Testing a trial state with one node for a quartic single well

A particle on the line has H = −d²/dx² + V with V = x⁴ − 2x² − 4x (ħ²/2m = 1). E₀ < E₁ < … are its levels. The state ψ = (x − 3/4)φ with φ = e^(−(x − 1)²) has as many nodes as the eigenfunction of E₁, and mean energy C. Prove or refute the claim E₁ ≤ C.

Bounds are rounded outwards (lower ones down, upper ones up), and C is rounded towards E₁. Gaps and percentages come from the rounded numbers as printed.

The variational principle covers the trial state only if it is orthogonal to the exact lowest state. Here ψ′/φ = −2x² + 7x/2 − 1/2. Averaging over the normalized φ², x is Gaussian with mean 1 and variance 1/4, so ⟨x⟩ = 1, ⟨x²⟩ = 5/4, ⟨x³⟩ = 7/4, ⟨x⁴⟩ = 43/16, ⟨x⁵⟩ = 71/16 and ⟨x⁶⟩ = 499/64. Then
  norm = ⟨x² − 3x/2 + 9/16⟩ = 5/4 − 3/2 + 9/16 = 5/16
  kinetic = ⟨4x⁴ − 14x³ + 57x²/4 − 7x/2 + 1/4⟩ = 43/4 − 49/2 + 285/16 − 7/2 + 1/4 = 13/16
  potential = ⟨x⁶ − 3x⁵/2 − 23x⁴/16 − x³ + 39x²/8 − 9x/4⟩ = 499/64 − 213/32 − 989/256 − 7/4 + 195/32 − 9/4 = −161/256
so C = (13/16 − 161/256)/(5/16) = 47/80 < 0.59.

Let ξ = P exp(−∫W dx) have one node. States that vanish at ξ's node form a subspace of codimension one, on which Barta's argument works on each side, so E₁ ≥ inf U with U = Hξ/ξ = V + W′ − W² + (2WP′ − P″)/P. W is chosen to cancel the pole, and primes mean d/dx. Take P = x − 1 and W = x² − 1. Then
  2WP′ − P″ = 2x² − 2 = (2x + 2)(x − 1)
  V + W′ − W² = −2x − 1
  U = 1
  U − 1 = 0 ≥ 0
so E₁ ≥ 1. That exceeds C, so the claim is false.

A second Ritz value is always an upper bound. Take φ = e^(−(x − 3/4)²) and the orthogonal χ = (x − 3/4)φ. Matrix elements are taken as (g, Hh) = ∫(g′h′ + Vgh). Averaging over the normalized φ², x is Gaussian with mean 3/4 and variance 1/4, so ⟨x⟩ = 3/4, ⟨x²⟩ = 13/16, ⟨x³⟩ = 63/64, ⟨x⁴⟩ = 345/256, ⟨x⁵⟩ = 2043/1024 and ⟨x⁶⟩ = 13029/4096. Then
  (φ, Hφ) = ⟨x⁴ + 2x² − 10x + 9/4⟩ = 345/256 + 13/8 − 15/2 + 9/4 = −583/256
  (φ, Hχ) = ⟨x⁵ − 3x⁴/4 + 2x³ − 23x²/2 + 31x/4 − 3/16⟩ = 2043/1024 − 1035/1024 + 63/32 − 299/32 + 93/16 − 3/16 = −49/64
  (χ, Hχ) = ⟨x⁶ − 3x⁵/2 + 41x⁴/16 − 13x³ + 115x²/8 − 3x + 1/64⟩ = 13029/4096 − 6129/2048 + 14145/4096 − 819/64 + 1495/128 − 9/4 + 1/64 = 297/1024
  ‖χ‖² = ⟨x² − 3x/2 + 9/16⟩ = 13/16 − 9/8 + 9/16 = 1/4
The Ritz values solve (E + 583/256)(E − 297/256) = 2401/1024, so E₀ ≤ −143/256 − √((55/32)² + 2401/1024) < −2.86 and E₁ ≤ −143/256 + √((55/32)² + 2401/1024) < 1.75.

So 1.00 ≤ E₁ ≤ 1.75, a gap of 17% of the spacing E₁ − E₀ (4.44). Numerically (uncertified) E₁ ≈ 1.433. On the same scale the lower bound misses it by 9.8%, and the upper by 7.1%.